Interstitial ordering on the triangular lattice, with V₁, V₃ and W

The infinite triangular lattice consists of the integer points (x, y), with metric R² = x² + xy + y². Each site has an occupation n = 0 or 1, and H = Σ V nᵢnⱼ + Σ W nᵢnⱼnₖ, counting each pair once, with couplings labelled by symmetry class. The particles model guest atoms in one gallery of a layered host, ignoring any lower symmetry of the host. W acts on every image of the triangle (0,0), (1,0), (1,1) (6 per site).

class | R² | example | pairs per site
1 | 1 | (0,0) to (1,0) | 3
3 | 4 | (0,0) to (2,0) | 3

Bound the least energy per site E₀ at each filling θ from 0 to 1, for (V₁, V₃, W) = (8, 1, −1), (8, −1, 1), (5, −1, 1), (5, −5, −1), (4, −1, −1), (5, 1, 1), (20, 7, 1), (10, 3, 2) and (3, −2, −1).

With spatial averages θ = ⟨n⟩, P = ⟨nᵢnⱼ⟩ and T = ⟨nᵢnⱼnₖ⟩, the energy per site is E = 3V₁P₁ + 3V₃P₃ + 6WT. An inequality that holds in every state of a small cluster can be averaged over all the cluster's symmetry images. That makes it a linear constraint on these moments in any configuration, periodic or not. Below, a, b, c, … are the values on a cluster's sites, in order, and brackets give the classes of their pairs. Coexisting domains of two structures attain the chord between their points (θ, E). Kanamori's method proves a chord to be E₀ by writing E minus the chord as a sum of nonnegative terms.

For (8, 1, −1), E = 24P₁ + 3P₃ − 6T. A search of periodic cells suggests these structures, with moments (θ, P₁, P₃, T):
I: the empty lattice; (0, 0, 0, 0); E = 0
II: particles only where x − y ≡ 0 mod 3 (3-site √3×√3 cell); (1/3, 0, 0, 0); E = 0
III: vacancies only where x − y ≡ 0 mod 3 (3-site √3×√3 cell); (2/3, 1/3, 1/3, 1/3); E = 7
IV: the full lattice; (1, 1, 1, 1); E = 21

On the triangle a (0,0), b (1,0), c (1,1) [ab, bc in class 1; abc in T], ⟨ab(1−c) + bc(1−a)⟩ = 2P₁ − 2T, so L₁ = P₁ − T ≥ 0.
Chord I–II is exact, as E = 6L₁ + 18P₁ + 3P₃ ≥ 0.
On the equilateral triangle a (0,0), b (2,0), c (0,2) [all pairs in class 3], the integer N = a+b+c has ⟨N⟩ = 3θ and ⟨N²⟩ = 3θ + 6P₃, so (N−1)(N−2) ≥ 0 gives L₂ = 1 − 3θ + 3P₃ ≥ 0.
On (0,0), (1,0), (0,1) [all pairs in class 1], (a+b+c−1)(a+b+c−2) ≥ 0 gives L₃ = 1 − 3θ + 3P₁ ≥ 0.
Chord II–III is exact, as E − (21θ − 7) = 6L₁ + L₂ + 6L₃ ≥ 0.
On (0,0), (2,0) [in class 3], L₄ = ⟨(1−a)(1−b)⟩ = 1 − 2θ + P₃ ≥ 0.
On (0,0), (1,0) [in class 1], L₅ = ⟨(1−a)(1−b)⟩ = 1 − 2θ + P₁ ≥ 0.
Chord III–IV is exact, as E − (42θ − 21) = 6L₁ + 3L₄ + 18L₅ ≥ 0.

So at chemical potential μ the ground state has θ = 1/3 for 0 < μ < 21 and θ = 2/3 for 21 < μ < 42. A linear program at fixed θ also bounds E₀, starting from the range that the one-site moment leaves each term alone (Fréchet's inequalities). The table gives its bound at the θ of II and III as larger clusters are admitted, and the worst gap there, relative to the 29/9 by which III beats a random arrangement with the same θ, which has E = 92/9.

θ | 1/3 | 2/3 | gap
each term alone (Fréchet) | −2 | 5 | 62%
plus L on ≤ 3 sites | 0 | 7 | 0

For (8, −1, 1), E = 24P₁ − 3P₃ + 6T. The candidates are:
I: θ = 0, E = 0
V: particles only at (0,0), with periods (2,0), (0,2) (4-site 2×2 cell); (1/4, 0, 1/4, 0); E = −3/4
II: θ = 1/3, E = 0
VI: particles only where y ≡ 0 mod 2 (2-site cell); (1/2, 1/6, 1/2, 0); E = 5/2
VII: vacancies only at (0,0), with periods (2,0), (0,2) (4-site 2×2 cell); (3/4, 1/2, 3/4, 1/4); E = 45/4
IV: θ = 1, E = 27

On the sites of L₄, L₆ = ⟨b(1−a)⟩ = θ − P₃ ≥ 0.
Chord I–V is exact, as E + 3θ = 3L₆ + 24P₁ + 6T ≥ 0.
On a (0,0), b (1,0), c (2,0), d (0,1), e (1,1), add these lines, whose means follow the arrows:
  −2(b + d + e) → −6θ
  2(ad + bd + be + ce + de) + ab + bc → 12P₁
  −2ac → −2P₃
  −(abe + ade + bcd + cde) → −4T
Over 2⁵ states the least sum is −2, so L₇ = 1 − 3θ + 6P₁ − P₃ − 2T ≥ 0.
Chord V–II is exact, as E − (9θ − 3) = 3L₇ + 6P₁ + 12T ≥ 0.
Chord II–VI is exact, as E − (15θ − 5) = 2L₃ + 3L₇ + 12T ≥ 0.
On a (0,0), b (1,0), c (2,0), d (0,1) [ad, bc, bd in class 1; ac in 3; bcd in T], L₈ = ⟨(1−b)(1−c)(1−d) + ad(1−c) + c(1−a)(1−d)⟩ = 1 − 2θ + 3P₁ − P₃ − T ≥ 0.
On the rhombus a (0,0), b (1,0), c (0,1), d (1,1), add:
  −2(a + d) − 3(b + c) → −10θ
  2bc + ab + ac + bd + cd → 6P₁
  abd + acd → 2T
Over 2⁴ states the least sum is −4, so L₉ = 2 − 5θ + 3P₁ + T ≥ 0.
Chord VI–VII is exact, as E − (35θ − 15) = 2L₆ + L₈ + 7L₉ ≥ 0.
On the sites of L₁, L₁₀ = ⟨b(1−a)(1−c)⟩ = θ − 2P₁ + T ≥ 0.
Chord VII–IV is exact, as E − (63θ − 36) = 36L₅ + 3L₆ + 6L₁₀ ≥ 0.
So θ = 1/4 for −3 < μ < 9, θ = 1/3 for 9 < μ < 15, θ = 1/2 for 15 < μ < 35 and θ = 3/4 for 35 < μ < 63.

For (5, −1, 1), E = 15P₁ − 3P₃ + 6T. The candidates are:
I: θ = 0, E = 0
V: θ = 1/4, E = −3/4
VI: θ = 1/2, E = 1
VII: θ = 3/4, E = 27/4
IV: θ = 1, E = 18

Chord I–V is exact, as E + 3θ = 3L₆ + 15P₁ + 6T ≥ 0.
Chord V–VI is exact, as E − (7θ − 5/2) = (1/2)L₆ + (5/2)L₇ + 11T ≥ 0.
On the centred triangle a (1,−1), b (−1,0), c (0,0), d (0,1) [ac, bc, cd in class 1; abc, acd, bcd in T], L₁₁ = ⟨abcd + c(1−a)(1−b)(1−d)⟩ = θ − 3P₁ + 3T ≥ 0.
Chord VI–VII is exact, as E − (23θ − 21/2) = 3L₆ + (21/4)L₉ + (1/4)L₁₁ ≥ 0.
Chord VII–IV is exact, as E − (45θ − 27) = 27L₅ + 3L₆ + 6L₁₀ ≥ 0.
So θ = 1/4 for −3 < μ < 7, θ = 1/2 for 7 < μ < 23 and θ = 3/4 for 23 < μ < 45.

For (5, −5, −1), E = 15P₁ − 15P₃ − 6T. The candidates are:
I: θ = 0, E = 0
V: θ = 1/4, E = −15/4
VI: θ = 1/2, E = −5
IV: θ = 1, E = −6

Chord I–V is exact, as E + 15θ = 6L₁ + 15L₆ + 9P₁ ≥ 0.
On the sites of L₇, add:
  a + c − 2(b + d + e) → −4θ
  2(ad + bd + be + ce + de) + ab + bc → 12P₁
  −4ac → −4P₃
  −(ade + cde) − 2(abe + bcd) → −6T
Over 2⁵ states the least sum is −2, so L₁₂ = 1 − 2θ + 6P₁ − 2P₃ − 3T ≥ 0.
Chord V–VI is exact, as E − (−5θ − 5/2) = 10L₆ + (5/2)L₁₂ + (3/2)T ≥ 0.
Chord VI–IV is exact, as E − (−2θ − 4) = 10L₆ + 3L₈ + L₁₂ ≥ 0.
So θ = 1/4 for −15 < μ < −5 and θ = 1/2 for −5 < μ < −2. At θ = 1/2 the linear program's bound, with Fréchet's inequalities always kept, drops from −5 to −21/4 without L₁₂. No other single L matters there.

For (4, −1, −1), E = 12P₁ − 3P₃ − 6T. The candidates are:
I: θ = 0, E = 0
V: θ = 1/4, E = −3/4
III: θ = 2/3, E = 1
IV: θ = 1, E = 3

Chord I–V is exact, as E + 3θ = 6L₁ + 3L₆ + 6P₁ ≥ 0.
Chord V–III is exact, as E − ((21/5)θ − 9/5) = (6/5)L₁ + (3/5)L₇ + (6/5)L₁₂ ≥ 0.
Chord III–IV is exact, as E − (6θ − 3) = (3/2)L₁ + (3/2)L₅ + (3/2)L₁₂ ≥ 0.
So θ = 1/4 for −3 < μ < 21/5 and θ = 2/3 for 21/5 < μ < 6.

For (5, 1, 1), E = 15P₁ + 3P₃ + 6T. The candidates are:
I: θ = 0, E = 0
II: θ = 1/3, E = 0
VIII: particles only where x − y ≡ 0, 1 mod 4 (4-site cell); (1/2, 1/6, 1/6, 1/12); E = 7/2
III: θ = 2/3, E = 8
IX: vacancies only where x − y ≡ 0 mod 4 (4-site cell); (3/4, 1/2, 7/12, 1/3); E = 45/4
X: vacancies only where 2x − y ≡ 0 mod 7 (7-site √7×√7 cell); (6/7, 5/7, 5/7, 4/7); E = 114/7
IV: θ = 1, E = 24

Chord I–II is exact, as E = 15P₁ + 3P₃ + 6T ≥ 0.
On the sites of L₇, add:
  −(a + c + d + e) − 2b → −6θ
  ab + bc + bd + be → 4P₁
  ac → P₃
  ade + cde → 2T
Over 2⁵ states the least sum is −2, so L₁₃ = 2 − 6θ + 4P₁ + P₃ + 2T ≥ 0.
Chord II–VIII is exact, as E − (21θ − 7) = L₃ + 3L₁₃ ≥ 0.
On a (0,0), b (1,0), c (2,0), d (0,1), e (1,1), f (0,2), add:
  −3(a + c + f) − 5(b + d + e) → −24θ
  2(bd + be + de) + ab + ad + bc + ce + df + ef → 12P₁
  ac + af + cf → 3P₃
  abe + ade + bcd + bdf + bef + cde → 6T
Over 2⁶ states the least sum is −9, so L₁₄ = 3 − 8θ + 4P₁ + P₃ + 2T ≥ 0.
Chord VIII–III is exact, as E − (27θ − 10) = L₃ + 3L₁₄ ≥ 0.
On the sites of L₇, add:
  −b − 2(a + c + d + e) → −9θ
  ad + ce + de → 3P₁
  ac → P₃
  abe + bcd → 2T
Over 2⁵ states the least sum is −4, so L₁₅ = 4 − 9θ + 3P₁ + P₃ + 2T ≥ 0.
Chord III–IX is exact, as E − (39θ − 18) = 6L₅ + 3L₁₅ ≥ 0.
On the centred hexagon a (1,0), b (2,0), c (0,1), d (1,1), e (2,1), f (0,2), g (1,2), add:
  −4d − 5(a + b + c + e + f + g) → −34θ
  2(ag + bf + ce) → 6P₃
  abc + abe + acf + ade + adf + bcd + bdg + beg + cdg + cfg + def + efg → 12T
Over 2⁷ states the least sum is −18, so L₁₆ = 9 − 17θ + 3P₃ + 6T ≥ 0.
Chord IX–X is exact, as E − (47θ − 24) = 15L₅ + L₁₆ ≥ 0.
Chord X–IV is exact, as E − (54θ − 30) = 3L₄ + 27L₅ + 6L₁₀ ≥ 0.
So θ = 1/3 for 0 < μ < 21, θ = 1/2 for 21 < μ < 27, θ = 2/3 for 27 < μ < 39, θ = 3/4 for 39 < μ < 47 and θ = 6/7 for 47 < μ < 54.

For (20, 7, 1), E = 60P₁ + 21P₃ + 6T. The candidates are:
I: θ = 0, E = 0
II: θ = 1/3, E = 0
VIII: θ = 1/2, E = 14
III: θ = 2/3, E = 29
XI: vacancies only where x − y ≡ 0 mod 5 (5-site cell); (4/5, 3/5, 3/5, 7/15); E = 257/5
X: θ = 6/7, E = 429/7
IV: θ = 1, E = 87

Chord I–II is exact, as E = 60P₁ + 21P₃ + 6T ≥ 0.
Chord II–VIII is exact, as E − (84θ − 28) = 6L₂ + 16L₃ + 3L₁₃ ≥ 0.
Chord VIII–III is exact, as E − (90θ − 31) = 6L₂ + 16L₃ + 3L₁₄ ≥ 0.
On the sites of L₁₄, add:
  −4(b + d + e) − 6(a + c + f) → −30θ
  ab + ad + bc + ce + df + ef → 6P₁
  2(ac + af + cf) → 6P₃
  abe + ade + bcd + bdf + bef + cde → 6T
Over 2⁶ states the least sum is −14, so L₁₇ = 7 − 15θ + 3P₁ + 3P₃ + 3T ≥ 0.
Chord III–XI is exact, as E − (168θ − 83) = 15L₄ + 54L₅ + 2L₁₇ ≥ 0.
Chord XI–X is exact, as E − (173θ − 87) = 18L₄ + 60L₅ + L₁₆ ≥ 0.
Chord X–IV is exact, as E − (180θ − 93) = 21L₄ + 72L₅ + 6L₁₀ ≥ 0.
So θ = 1/3 for 0 < μ < 84, θ = 1/2 for 84 < μ < 90, θ = 2/3 for 90 < μ < 168, θ = 4/5 for 168 < μ < 173 and θ = 6/7 for 173 < μ < 180.

For (10, 3, 2), E = 30P₁ + 9P₃ + 12T. The candidates are:
I: θ = 0, E = 0
II: θ = 1/3, E = 0
VIII: θ = 1/2, E = 15/2
III: θ = 2/3, E = 17
IX: θ = 3/4, E = 97/4
XI: θ = 4/5, E = 29
X: θ = 6/7, E = 243/7
IV: θ = 1, E = 51

Chord I–II is exact, as E = 30P₁ + 9P₃ + 12T ≥ 0.
Chord II–VIII is exact, as E − (45θ − 15) = L₂ + 2L₃ + 6L₁₃ ≥ 0.
Chord VIII–III is exact, as E − (57θ − 21) = L₂ + 2L₃ + 6L₁₄ ≥ 0.
Chord III–IX is exact, as E − (87θ − 41) = 15L₅ + 3L₁₅ + 2L₁₇ ≥ 0.
Chord IX–XI is exact, as E − (95θ − 47) = 24L₅ + L₁₆ + 2L₁₇ ≥ 0.
Chord XI–X is exact, as E − (100θ − 51) = 3L₄ + 30L₅ + 2L₁₆ ≥ 0.
Chord X–IV is exact, as E − (114θ − 63) = 9L₄ + 54L₅ + 12L₁₀ ≥ 0.
So θ = 1/3 for 0 < μ < 45, θ = 1/2 for 45 < μ < 57, θ = 2/3 for 57 < μ < 87, θ = 3/4 for 87 < μ < 95, θ = 4/5 for 95 < μ < 100 and θ = 6/7 for 100 < μ < 114.

For (3, −2, −1), E = 9P₁ − 6P₃ − 6T. The candidates are:
I: θ = 0, E = 0
V: θ = 1/4, E = −3/2
IV: θ = 1, E = −3

Chord I–V is exact, as E + 6θ = 6L₁ + 6L₆ + 3P₁ ≥ 0.
Chord V–IV is exact, as E − (−2θ − 1) = 3L₁ + 4L₆ + L₁₂ ≥ 0.
So θ = 1/4 for −6 < μ < −2. At θ = 1/4 the linear program's bound drops from −3/2 to −15/8 without L₁. No other single L matters there.

The searches whose results were kept took 0.3 s, with candidate clusters and inequalities already listed.